Lattice gas on the Cairo pentagonal lattice, with a hard core, V₅, ε_A and ε_B

The infinite Cairo pentagonal lattice has sites (0,0), (4,4) of type A and (1,−3), (−3,−1), (3,1), (−1,3) of type B, repeated with periods (8,0) and (0,8), with metric R² = x² + y². Each site has an occupation n = 0 or 1, and H = Σ V nᵢnⱼ, counting each pair once, with couplings labelled by symmetry class. No two particles may form a pair of class 1, 2 or 3. A particle also costs ε_A on type A and ε_B on type B.

class | R² | example | pairs per site
1 | 8 | (5,−1) to (3,1), B–B | 1/3
2 | 10 | (0,0) to (3,1), A–B | 4/3
3 | 20 | (3,1) to (−1,3), B–B | 4/3
5 | 32 | (0,0) to (4,4), A–A | 2/3

Bound the least energy per site E₀ at each density θ from 0 to close packing, for (V₅, ε_A, ε_B) = (4, 3, 0), (20, 0, 7) and (1, 0, 0).

With spatial averages θ = ⟨n⟩ and P = ⟨nᵢnⱼ⟩, the energy per site is E = (2/3)V₅P₅ + (1/3)ε_A θ_A + (2/3)ε_B θ_B. An inequality that holds in every state of a small cluster can be averaged over all the cluster's symmetry images. That makes it a linear constraint on these moments in any configuration, periodic or not. Below, a, b, c, … are the values on a cluster's sites, in order, and brackets give the classes of their pairs. Coexisting domains of two structures attain the chord between their points (θ, E). Kanamori's method proves a chord to be E₀ by writing E minus the chord as a sum of nonnegative terms. Overall θ = (θ_A + 2θ_B)/3.

For (4, 3, 0), E = θ_A + (8/3)P₅. A search of periodic cells suggests these structures, with moments (θ_A, θ_B, P₅):
I: the empty lattice; (0, 0, 0); θ = 0, E = 0
II: particles only where y ≡ 1 mod 6 (18-site cell); (0, 1/3, 0); θ = 2/9, E = 0
III: particles only at (0,0), (7,3), (1,5), with periods (8,8), (8,−8) (12-site cell); (1/4, 1/4, 0); θ = 1/4, E = 1/4
IV: particles only where x + y ≡ 0, 6, 10 mod 16 (12-site cell); (1/2, 1/4, 1/4); θ = 1/3, E = 7/6

Chord I–II is exact, as E = θ_A + (8/3)P₅ ≥ 0.
On the 8-site cluster a (−3,−1), b (5,−1), c (0,0), d (3,1), e (−1,3), f (7,3), g (4,4), k (1,5) [types BBABBBAB], add these lines, whose means follow the arrows:
  −g → −θ_A
  a − (d + e + f + k) → −3θ_B
  cg → P₅
  eg − bc → 0, in a further class 4, with R² = 26
  fk − ad → 0, in a further class 6, with R² = 40
  bk − ak → 0, in a further class 7, with R² = 52
  ef − ab → 0, in a further class 9, with R² = 64
Over 31 allowed states the least sum is −1, so L₁ = 1 − θ_A − 3θ_B + P₅ ≥ 0.
Chord II–III is exact, as E − (9θ − 2) = 2L₁ + (2/3)P₅ ≥ 0.
On the triangle a (5,−1), b (0,0), c (4,4) [types BAA; ab, ac in class 4; bc in 5], the integer N = b+c−a has ⟨N⟩ = 2θ_A − θ_B and ⟨N²⟩ = 2θ_A + θ_B + 2P₅ − 4P₄, so N(N−1) ≥ 0 gives θ_B + P₅ − 2P₄ ≥ 0. On a (0,0), b (3,1), c (−1,3), d (4,4), e (1,5) [types ABBAB; ab, ac, bc, bd, be, ce, de excluded; ae, cd in 4; ad in 5], N = a+b+c+d+e has ⟨N⟩ = 2θ_A + 3θ_B and ⟨N²⟩ = 2θ_A + 3θ_B + 2P₅ + 4P₄, so (N−1)(N−2) ≥ 0 gives 1 − 2θ_A − 3θ_B + P₅ + 2P₄ ≥ 0. Adding these two cancels P₄ and leaves L₂ = 1 − 2θ_A − 2θ_B + 2P₅ ≥ 0.
Chord III–IV is exact, as E − (11θ − 5/2) = (7/3)L₁ + (1/6)L₂ ≥ 0.
On (0,0), (3,1), (−1,3) [types ABB; all pairs excluded], only one particle fits, so L₃ = 1 − θ_A − 2θ_B ≥ 0.
Also 1/3 − θ = (1/3)L₃, so IV is close-packed.

So at chemical potential μ the ground state has θ = 2/9 for 0 < μ < 9 and θ = 1/4 for 9 < μ < 11. A linear program at fixed θ also bounds E₀, starting from the range that the one-site moments leave each term alone (Fréchet's inequalities). The table gives its bound at the θ of II, III and IV as larger clusters are admitted, and the worst gap there, relative to |E| = 7/6 of IV.

θ | 2/9 | 1/4 | 1/3 | gap
each term alone (Fréchet) | 0 | 0 | 0 | 100%
plus L on ≤ 3 sites | 0 | 0 | 0 | 100%
plus L on ≤ 5 sites | 0 | 0 | 0 | 100%
plus L on ≤ 8 sites | 0 | 1/4 | 7/6 | 0

For (20, 0, 7), E = (14/3)θ_B + (40/3)P₅. The candidates are:
I: θ = 0, E = 0
V: particles only where x ≡ 0 mod 8 (6-site cell); (1/2, 0, 0); θ = 1/6, E = 0
III: θ = 1/4, E = 7/6
IV: θ = 1/3, E = 9/2

Chord I–V is exact, as E = (14/3)θ_B + (40/3)P₅ ≥ 0.
Chord V–III is exact, as E − (14θ − 7/3) = (7/3)L₂ + (26/3)P₅ ≥ 0.
Chord III–IV is exact, as E − (40θ − 53/6) = (13/3)L₁ + (9/2)L₂ ≥ 0.
So θ = 1/6 for 0 < μ < 14 and θ = 1/4 for 14 < μ < 40. At θ = 1/3 the linear program's bound, with Fréchet's inequalities always kept, drops from 9/2 to 7/3 without L₁ and 18/5 without L₂. No other single L matters there.

For (1, 0, 0), E = (2/3)P₅. The candidates are:
I: θ = 0, E = 0
III: θ = 1/4, E = 0
IV: θ = 1/3, E = 1/6

Chord I–III is exact, as E = (2/3)P₅ ≥ 0.
Chord III–IV is exact, as E − (2θ − 1/2) = (1/3)L₁ + (1/6)L₂ ≥ 0.
So θ = 1/4 for 0 < μ < 2. At θ = 1/3 the linear program's bound drops from 1/6 to 0 without L₁ and 2/15 without L₂. No other single L matters there.

The searches whose results were kept took 0.1 s, with candidate clusters and inequalities already listed.